Slowest relaxation of a stirred mixture of 4 species

N particles react by
2A ⇌ 2B, k = 1 forward, 4 back
2A ⇌ B + C, k = 3 forward, 12 back
2A ⇌ C + D, k = 3 forward, 12 back
A + C ⇌ A + D, k = 1 forward, 1 back
A + C ⇌ 2D, k = 1 forward, 2 back
2C ⇌ C + D, k = 1 forward, 1 back
2C ⇌ 2D, k = 1 forward, 1 back
at rates k·nn′/N, or k·n(n − 1)/N for like reactants. Bound the master equation's least nonzero decay rate Δ, over all compositions, as N → ∞.

All bounds are rounded outwards (lower ones down, upper ones up). The percentage width comes from the printed bounds.

Write dp/dt = −Hp/N. Detailed balance holds at A:B:C:D = 2:1:1:1, so H is similar to a sum of positive terms hᵢⱼ, one for each pair of particles. Two particles: H = [[14,0,0,−8,−12,0,−12,0], [0,2,−1,0,0,0,0,−4], [0,−1,1,0,0,0,0,0], [−2,0,0,8,0,0,0,0], [−6,0,0,0,12,0,0,0], [0,0,0,0,0,4,−1,−2], [−6,0,0,0,0,−2,13,0], [0,−1,0,0,0,−2,0,6]] on AA,AC,AD,BB,BC,CC,CD,DD; and H = 0 on any other pair. So a pair term has norm at most 25.791.

Upper bounds. The fractions obey a′ = −14a² − ac + 8b² + 24bc + 24cd + 2d², b′ = 5a² − 8b² − 12bc, c′ = 6a² − 2ac + ad − 12bc − 3c² − 11cd + 4d², d′ = 3a² + 3ac − ad + 3c² − 13cd − 6d². Near an equilibrium, linear observables are eigenfunctions up to an error of order 1/√N, so each nonzero eigenvalue x of the linearized dynamics is at least Δ. Its matrix is minus the Jacobian. For example, by composition A:B:C:D,
2:1:1:1 has [[57,−40,−46,−28], [−20,28,12,0], [−23,12,33,1], [−14,0,1,27]]/5, x(25x³ − 725x² + 5192x − 10516) = 0, so Δ ≤ 3.660.

Lower bounds. H² sums products of pair terms that coincide (≥ 0), share one particle (T) or are disjoint (R ≥ 0). If T + tR ≥ κH for n particles and some fixed t, averaging over the n-subsets of N particles gives T + tR(n − 3)/(N − 3) ≥ κH(N − 2)/(n − 2). For large N the left side is at most H², so Δ ≥ κ/(n − 2).

Lower bounds on Δ as n grows. Knabe's version uses only the n-particle gap ε and the pair term's norm, and the other columns are κ/(n − 2):
n | largest matrix | gap ε of H ≥ | Knabe (ε − 25.791)/(n − 2) | t = 0 | t = 1 | t = 100 | seconds
3 | 20 | 0.618 | none | fails (≈ −10) | fails (≈ −10) | fails (≈ −10) | 0.02
4 | 35 | 2.123 | none | fails (≈ −5.3) | fails (≈ −3.0) | 1.44 | 0.03
5 | 56 | 4.085 | none | fails (≈ −1.9) | fails (≈ −0.64) | 3.579 | 0.03
7 | 120 | 9.582 | none | fails (≈ −0.71) | 0.724 | 3.627 | 0.07
10 | 286 | 21.85 | none | fails (≈ −0.11) | 1.99 | 3.641 | 0.3

So 3.641 ≤ Δ ≤ 3.660, a width of 0.52% of the upper bound. A worst state (uncertified) at n = 10, t = 100 has mean composition 36:23:23:18%, against 40:20:20:20% for the best equilibrium above.